Three lower bounds compared for a particle on the 4-sphere

(a) A particle on the unit 4-sphere has H = −∇² + V with V = −(1/2) cos²θ − (1/4) cos³θ (ħ²/2m = 1), where θ is the angle from a pole. E₀ is its lowest energy. Bound E₀ by a solvable potential, by a factorization and by Temple's inequality.
(b) As in (a), with V = −cos²θ − (1/4) cos³θ.
(c) As in (a), with V = −4 cos²θ − (1/4) cos³θ.

Bounds are rounded outwards (lower ones down, upper ones up), and energy variances are rounded up. Gaps, percentages and ratios of misses come from the rounded numbers as printed.

(a) The ground state has no node, so work among functions of θ alone. Here ∇²ψ = ψ″ + 3ψ′ cot θ, with weight sin³θ. With c = cos θ ∈ [−1, 1], V = −c³/4 − c²/2.

Without V, level n is n(n + 3). Since
  V + 3/4 = −c³/4 − c²/2 + 3/4 = (1 − c)[(1/4)(c + 3/2)² + 3/16] ≥ 0
min–max gives E₀ ≥ −3/4.

For real W(θ), integrating ‖ψ′ + Wψ‖² by parts gives H = A†A + U, with A = d/dθ + W and U = V + div W − W², where div W = W′ + 3W cot θ. As A†A ≥ 0, E₀ ≥ inf U, and a number lies under U if the difference can be written with no negative term. With W = ac sin θ, U = a²c⁴ − c³/4 + (−a² + 5a − 1/2)c² − a, and inf U is largest near a = 0.150. For W = (3c/20) sin θ,
  div W = 3c²/4 − 3/20 and W² = 9c²/400 − 9c⁴/400
  U = 9c⁴/400 − c³/4 + 91c²/400 − 3/20
  U + 3/20 = 9c⁴/400 − c³/4 + 91c²/400 = c²(1 − c)(91/400 − 9c/400) ≥ 0
so E₀ ≥ −3/20 = −0.15.

Let E₁ be the next level in this sector. Without V, level n is n(n + 3). Since
  V + 3/4 = −c³/4 − c²/2 + 3/4 = (1 − c)[(1/4)(c + 3/2)² + 3/16] ≥ 0
min–max gives E₁ ≥ 4 − 3/4 = 13/4. If E₁ ≥ ρ, then (H − E₀)(H − ρ) ≥ 0, so a state of mean energy η < ρ and variance σ² gives Temple's bounds η − σ²/(ρ − η) ≤ E₀ ≤ η.

For ψ = 1, Hψ = −c³/4 − c²/2. Averaging over the normalized measure, ⟨cⁿ⁺²⟩/⟨cⁿ⟩ = (n + 1)/(n + 5) and odd moments vanish, so ⟨c²⟩ = 1/5, ⟨c⁴⟩ = 3/35 and ⟨c⁶⟩ = 1/21. Then
  (ψ, Hψ) = ⟨−c³/4 − c²/2⟩ = −1/10
  ‖Hψ‖² = ⟨c⁶/16 + c⁵/4 + c⁴/4⟩ = 1/336 + 3/140 = 41/1680
so η = −1/10 and σ² = 41/1680 − (1/10)² = 121/8400. Thus E₀ ≥ −1/10 − (121/8400)/(13/4 + 1/10) = −587/5628 > −0.1043.

So −0.1043 ≤ E₀ ≤ −0.1000, a gap of 0.66% of the zero-point energy (0.648). Numerically (uncertified) E₀ ≈ −0.10182. On the same scale the lower bounds −0.7500, −0.1500 and −0.1043 miss it by 100%, 7.4% and 0.38%, and the upper by 0.28%. Here Temple's inequality comes 0.04818/0.00248 ≈ 19 times closer than the factorization.

(b) With c = cos θ ∈ [−1, 1], V = −c³/4 − c².

Without V, level n is n(n + 3). Since
  V + 5/4 = −c³/4 − c² + 5/4 = (1 − c)[(c + 1)(c/4 + 1) + 1/4] ≥ 0
min–max gives E₀ ≥ −5/4.

With W = ac sin θ, U = a²c⁴ − c³/4 + (−a² + 5a − 1)c² − a, and inf U is largest near a = 0.250. For W = (c/4) sin θ,
  div W = 5c²/4 − 1/4 and W² = c²/16 − c⁴/16
  U = c⁴/16 − c³/4 + 3c²/16 − 1/4
  U + 1/4 = c⁴/16 − c³/4 + 3c²/16 = c²(1 − c)(3/16 − c/16) ≥ 0
so E₀ ≥ −1/4 = −0.25.

Without V, level n is n(n + 3). Since
  V + 5/4 = −c³/4 − c² + 5/4 = (1 − c)[(c + 1)(c/4 + 1) + 1/4] ≥ 0
min–max gives E₁ ≥ 4 − 5/4 = 11/4.

For ψ = 1, Hψ = −c³/4 − c². Averaging over the normalized measure, ⟨cⁿ⁺²⟩/⟨cⁿ⟩ = (n + 1)/(n + 5) and odd moments vanish, so ⟨c²⟩ = 1/5, ⟨c⁴⟩ = 3/35 and ⟨c⁶⟩ = 1/21. Then
  (ψ, Hψ) = ⟨−c³/4 − c²⟩ = −1/5
  ‖Hψ‖² = ⟨c⁶/16 + c⁵/2 + c⁴⟩ = 1/336 + 3/35 = 149/1680
so η = −1/5 and σ² = 149/1680 − (1/5)² = 409/8400. Thus E₀ ≥ −1/5 − (409/8400)/(11/4 + 1/5) = −1073/4956 > −0.2166.

So −0.2166 ≤ E₀ ≤ −0.2000, a gap of 1.6% of the zero-point energy (1.04). Numerically (uncertified) E₀ ≈ −0.20540. On the same scale the lower bounds −1.2500, −0.2500 and −0.2166 miss it by 100%, 4.3% and 1.1%, and the upper by 0.52%. Here Temple's inequality comes 0.0446/0.0112 ≈ 4.0 times closer than the factorization.

(c) With c = cos θ ∈ [−1, 1], V = −c³/4 − 4c².

Without V, level n is n(n + 3). Since
  V + 17/4 = −c³/4 − 4c² + 17/4 = (1 − c)[(c + 1)(c/4 + 4) + 1/4] ≥ 0
min–max gives E₀ ≥ −17/4.

With W = (bc + a) sin θ, U = b²c⁴ + (2ab − 1/4)c³ + (a² − b² + 5b − 4)c² + (4a − 2ab)c − a² − b, and inf U is largest near a = 0.0246 and b = 0.874. For W = (7c/8 + 1/40) sin θ,
  div W = 35c²/8 + c/10 − 7/8 and W² = −49c⁴/64 − 7c³/160 + 153c²/200 + 7c/160 + 1/1600
  U = 49c⁴/64 − 33c³/160 − 39c²/100 + 9c/160 − 1401/1600
  U + 15/16 = (c − 3/5)²[(49/64)(c + 114/245)² + 897/172480] + (81/4400)(c + 2/15)² ≥ 0
so E₀ ≥ −15/16 = −0.9375.

Without V, level n is n(n + 3). Since
  V + 17/4 = −c³/4 − 4c² + 17/4 = (1 − c)[(c + 1)(c/4 + 4) + 1/4] ≥ 0
min–max gives E₁ ≥ 4 − 17/4 = −1/4.

For ψ = 1 + c²/2, (H + 1)ψ = −c⁵/8 − 2c⁴ − c³/4 + 3c²/2. Averaging over the normalized measure, ⟨cⁿ⁺²⟩/⟨cⁿ⟩ = (n + 1)/(n + 5) and odd moments vanish, so ⟨c²⟩ = 1/5, ⟨c⁴⟩ = 3/35, ⟨c⁶⟩ = 1/21, ⟨c⁸⟩ = 1/33 and ⟨c¹⁰⟩ = 3/143. Then
  ‖ψ‖² = ⟨c⁴/4 + c² + 1⟩ = 3/140 + 1/5 + 1 = 171/140
  (ψ, (H + 1)ψ) = ⟨−c⁷/16 − c⁶ − c⁵/4 − 5c⁴/4 − c³/4 + 3c²/2⟩ = −1/21 − 3/28 + 3/10 = 61/420
  ‖(H + 1)ψ‖² = ⟨c¹⁰/64 + c⁹/2 + 65c⁸/16 + 5c⁷/8 − 95c⁶/16 − 3c⁵/4 + 9c⁴/4⟩ = 3/9152 + 65/528 − 95/336 + 27/140 = 32243/960960
so η = −1 + (61/420)/(171/140) = −452/513 and σ² = (32243/960960)/(171/140) − (61/513)² < 0.0134. Thus E₀ ≥ −452/513 − 0.0134/(−1/4 + 452/513) > −0.9024.

So −0.9024 ≤ E₀ ≤ −0.8810, a gap of 0.64% of the zero-point energy (3.37). Numerically (uncertified) E₀ ≈ −0.88257. On the same scale the lower bounds −4.2500, −0.9375 and −0.9024 miss it by 100%, 1.6% and 0.59%, and the upper by 0.047%. Here Temple's inequality comes 0.05493/0.01983 ≈ 2.8 times closer than the factorization.